Diffusion coefficient of crowding-limited Kawasaki dynamics of a lattice gas with nearest-neighbour attraction

Each site of an infinite chain is empty (0) or holds a particle (1). Strings of adjacent sites change at these rates:
0100 ⇌ 0010: 1 both ways
0101 ⇌ 0011: 1/2 forward, 1/30 back
1100 ⇌ 1010: 1/30 forward, 1/2 back
1101 ⇌ 1011: 1/60 both ways
The equilibrium is a Markov chain along the line, in which 1 follows 0 with probability 1/4 and 0 follows 1 with probability 1/6. Particles are conserved, so there is no gap: if nothing else is conserved, hydrodynamics predicts that a wave of small wave number k relaxes at the rate Dk². Bound the Green–Kubo coefficient D.

Bounds are rounded outwards (lower ones down, upper ones up). Percentages come from the printed bounds, and the one after “at least” is rounded down.

The density is 3/5, and the particle number's variance per site is χ = (6/25)(19/12)/(5/12) = 114/125. By the Varadhan–Spohn formula, Dχ is the infimum of ΣPc(d + δG)². The sum is over the forward moves, of probability P, rate c and particle displacement d, and δG is the change in any weighted count G of local patterns. G = 0 gives Dχ ≤ (1/80) + (1/240)(1/2) + (1/16)(1/30) + (1/48)(1/60) = 49/2880, so D ≤ 1225/65664.

Upper bounds. Let N count a pattern, with * for any site. Scaling one count optimally removes b²/A, where b = ΣPc·d·δG and A = ΣPc·δG². For G = N(1*11) − N(11*1), the flux Pc, in units of 1/184320, splits by (d, δG) as (1, −1): 532, (1, 0): 1709, (1, 1): 794, (1, 2): 101. The distinct gains from a pattern of up to 4 sites that contains no 0, alone or less its mirror image:
G | b | A | D ≤
N(1*11) | 29/23040 | 0.004337 | 0.01826
N(1*11) − N(11*1) | 29/11520 | 173/18432 | 0.01792

Lower bounds. Take other reversible rates a, of either sign, on the same moves, such that forward minus backward rates in a window equal h(window less its last site) − h(window less its first). Then ΣPa·δG = 0 for every G, and Cauchy–Schwarz gives Dχ ≥ (ΣPad)²/Σ(Pa²/c).
With each rule padded to 4 sites, take a = 47 for 0100→0010, 45 for 0101→0011, 3 for 1100→1010, 1 for 1101→1011. Then h = 47[*1*] − 44[*11] + 2[1*1] − 44[11*] + 42[111], where brackets test a pattern. So Dχ ≥ (59/60)²/(5009/80), and D ≥ 0.01693.
With each rule padded to 6 sites, take a = 97 for 001000→000100, 95 for 001001→000101, 95 for 101000→100100, 93 for 101001→100101, 75 for 001010→000110, 90 for 001011→000111, 45 for 101010→100110, 60 for 101011→100111, 5 for 011000→010100, 3 for 011001→010101, 6 for 111000→110100, 4 for 111001→110101, 1 for 011011→010111, 1 for 111010→110110, 2 for 111011→110111, and otherwise 0. Then h = 97[**1**] − 2[**1*1] − 92[**11*] + 3[**111] + 2[*1**1] + 20[*1*1*] − 17[*1*11] − 92[*11**] + 73[*111*] + 14[*1111] + 2[1**1*] − 2[1*1**] − 28[1*1*1] + 28[1*111] − 17[11*1*] + 14[11*11] + 3[111**] + 28[111*1] + 14[1111*] − 42[11111]. So Dχ ≥ (1369/720)²/(65963/288), and D ≥ 0.01730.

Optimizing over all patterns, or all such rates, within a window:
sites | independent choices of a | D ≥ | D ≤ | seconds
2 | – | – | 0.01866 | <0.01
3 | – | – | 0.01866 | <0.01
4 | 2 | 0.01693 | 0.01792 | <0.01
5 | – | – | 0.01772 | 0.01
6 | 4 | 0.01731 | 0.01765 | 0.03
7 | – | – | 0.017612 | 0.1
8 | 10 | 0.01746 | 0.017600 | 0.6
10 | 32 | 0.017528 | – | 1

So 0.017528 ≤ D ≤ 0.017600, a width of 0.41% of the upper bound. The uncorrelated estimate G = 0 is too high by at least 5.9%.